Saturation field of competing exchange on the triangle-decorated lonsdaleite lattice, J = (−1, 1, 1, 1)

Spins 1/2 sit on the infinite lonsdaleite lattice with an extra site joined to both ends of every bond. Its 3D cell has twelve sites (A1 to A4, B1 to B6, C1, C2), and A4(−1,0,0) is A4 shifted by (−1,0,0) cells. Each cell's 24 bonds form four symmetry classes:
class 1, J₁ = −1: A1–A4, A1–A4(−1,0,0), A1–A4(0,1,0), A2–A3, A2–A3(−1,0,0), A2–A3(0,1,0) (original bonds, making sheets)
class 2, J₂ = 1: A1–B1, A1–B2, A1–B5, A2–B3, A2–B4, A2–B6, A3–B3, A3–B4(0,−1,0), A3–B6(1,0,0), A4–B1(0,−1,0), A4–B2, A4–B5(1,0,0) (making sheets)
class 3, J₃ = 1: A1–A2, A3–A4(0,0,1) (original bonds, making dimers)
class 4, J₄ = 1: A1–C1, A2–C1, A3–C2, A4–C2(0,0,−1) (making three-site paths)
H = Σ J Sᵢ·Sⱼ − h Σ Sᶻᵢ counts each bond once, with ħ = 1. Bound h*, the least h at which the fully polarized state is a ground state.

Bounds are rounded outwards (lower ones down, upper ones up). Gaps come from the printed bounds.

Let p₁, p₂, p₃, p₄ average the singlet projector Π = 1/4 − S·S by class, and n average ν = 1/2 − Sᶻ. A cell's energy exceeds the polarized state's by 6p₁ − 12p₂ − 2p₃ − 4p₄ + 12hn. Since 0 ≤ Πᵢⱼ ≤ νᵢ + νⱼ, and the antiferromagnetic couplings sum to 5 at A1, 2 at B1 and 2 at C1, h* ≤ 5.

Give a magnon, or one flipped spin, the amplitudes u = −5, 5, 5, −5, 2, 2, −2, −2, 2, −2, 0, 0 on A1, A2, A3, A4, B1, B2, B3, B4, B5, B6, C1, C2 in every cell. A bond's Π is then (Δu)²/2, and by class Σ(Δu)² is 0, 12 × 7² = 588, 2 × 10² = 200 and 4 × 5² = 100. So h* ≥ (588 + 200 + 100)/(2 × 124) = 111/31 > 3.580.

This optimized state lies below the polarized one for h under its entry, by interval arithmetic.
state | h* ≥
one magnon, with Bloch phases (0°, 0°, 0°) per cell | 3.581
A search for compact bound states of two, three or four magnons found none that beats one magnon.

Spread the coefficients of 6p₁ − 12p₂ − 2p₃ − 4p₄ + 12hn over a cluster to make an operator W, perhaps with added terms whose weights cancel over equivalent places. If W ≥ 0, then summing its symmetry copies shows that no state lies below the polarized one, so h* ≤ h. Here is one of 12 clusters tried with tuned weights, the best trade-off of bound and simplicity in its size range:
I, A1 with four of its eight neighbours: A1, B2, A4, C1, A2
The table has the best h at which a search by Newton's method certified each, to 0.001, with the number of free weights in brackets.
cluster | sites | equal weights | tuned weights | added pair terms | added three-site terms | gap relative to 3.581 | seconds
I | 5 | 4.034 | 3.582 (4) | 3.582 (8) | 3.582 (10) | 0.028% | 0.4

At h = 3.59, number the sites of I from 1 to 5 and share out these weights evenly:
Π, class 1, total 6: 6 over 1–3
Π, class 2, total −12: −5.3 over 1–2; −6.7 over 2–3
Π, class 3, total −2: −2 over 1–5
Π, class 4, total −4: −2 over 1–4; −2 over 4–5
ν, A sites, total 14.36: 6.7 over 1; 4.66 over 3; 3 over 5
ν, B sites, total 21.54: 21.54 over 2
ν, C sites, total 7.18: 7.18 over 4
With 1 to 5 flipped spins, W's lowest levels are 0.014, 1.4, 5.1, 15, 43. Interval Cholesky factorization proves W ≥ 0.013 outside the polarized state, where it vanishes, so h* ≤ 3.59. The table's 3.582 comes from a separate certificate at that h, with the weights tuned to seven decimals.

The best upper bound is the table's entry for I with tuned weights, whose certificate isn't printed. So 3.581 ≤ h* ≤ 3.582. The two sides are only 0.001 apart.